7 repelling beads joined by 10 springs

Classical beads a to g move in three dimensions. Each of the springs ab, ae, bc, bd, bf, cd, ce, cg, de, ef has the energy r²/2, and each of the 21 pairs of beads adds 1/r², r being their distance. Springs can cross. Enclose the lowest energy E₀.

Bounds are rounded outwards (lower ones down, upper ones up), the best c down, and energies in other dimensions up. Unless stated otherwise, gaps come from the printed bounds, and shares of the gap are rounded so that they add up.

For any w > 0, 1/r² ≥ m(w) − wr²/2 with m = √(2w), and equality at w = 2/r⁴. Giving each pair a weight w leaves Σ m(w) plus a quadratic form in the positions, with the matrix Ω = L − L(w), where L is the springs' graph Laplacian and L(w) that of the weights. So Ω ⪰ 0 proves E₀ ≥ Σ m(w).

Equal weights. The degrees are 2, 4, 4, 3, 4, 2, 1, and det(λ − L) = λ(λ − 2)(λ − 4)(λ⁴ − 14λ³ + 65λ² − 112λ + 56). Its lowest nonzero root, 0.8395, must cover the eigenvalue 7w of L(w), so w = 0.1199 (rounded down) and E₀ ≥ 10.28.

Paths. There are 10, 9, 2 pairs at graph distances D = 1, 2, 3. Try w = c/D⁴. By Cauchy–Schwarz a pair's r² is at most D times the sum of r² along a shortest path, so it loads each spring there by c/D³, shared equally among such paths. The loads, divided by c, are
cg: 1 + 3/8 + 2/27 = 1.4491
bc ce: 1 + (9/4)/8 + 1/27 = 1.3183
ab ae bf ef: 1 + (7/4)/8 + (1/2)/27 = 1.2373
bd de: 1 + (5/4)/8 = 1.1563
cd: 1 + 1/8 = 1.125
Loads up to 1 keep Ω ⪰ 0, so c ≈ 0.6901. The unrounded c gives m ≈ 1.1748, 0.2937, 0.1305 and E₀ ≥ 14.65. Testing Ω directly allows c = 0.768, for 15.45.

Free weights. E is convex in the Gram matrix of the beads, so its minimum in 6 dimensions is easy to find, and its unrounded distances give the best w, here rounded down.
pairs | D | r | w | m | r in 3D
ab ae bf ef | 1 | 1.321 | 0.656 | 1.1454 | 1.32–1.33
bc ce | 1 | 1.339 | 0.621 | 1.1145 | 1.35
bd de | 1 | 1.268 | 0.773 | 1.2434 | 1.28
cd | 1 | 1.197 | 0.973 | 1.3950 | 1.17
cg | 1 | 1.331 | 0.637 | 1.1287 | 1.33
ac cf | 2 | 2.024 | 0.119 | 0.4879 | 1.84–2.30
ad df | 2 | 1.923 | 0.146 | 0.5404 | 1.71–2.22
af | 2 | 1.776 | 0.201 | 0.6340 | 1.68
be | 2 | 1.339 | 0.622 | 1.1153 | 1.32
bg eg | 2 | 2.565 | 0.0462 | 0.3040 | 2.59
dg | 2 | 2.364 | 0.064 | 0.3578 | 2.31
ag fg | 3 | 3.211 | 0.0188 | 0.1939 | 2.91–3.63
Ω has the diagonal 0.203, 0.626, 0.91, 0.125, 0.626, 0.203, 0.169, and exact elimination finds only the positive pivots 0.203, 0.04, 0.115, 0.003, 0.003, 0.0004. So E₀ ≥ 16.980. Weights of 14 digits (<0.01 s) give 16.988, and with the best of 150 descents in 3D,
16.988 ≤ E₀ ≤ 17.069.

Relative to the upper bound, the gap is 40% with equal weights, 14% with paths, 9.5% with the best c and 0.47% with free weights. The relaxed optimum spans 4 dimensions (numerically), with Σx² = 7.25, 1.58, 1.26, 0.896 along its principal axes. The trial has Σx² = 8.01, 2.34, 0.876. Of the gap, from unrounded values, 1.3% is the quadratic form Ω, and the tangents lose 98.7%, led by the rows of ad (46.6%), ac (31.0%) and ag (12.1%). The best energies found in 1D (23.764) and in 2D (18.056) obey the same bound.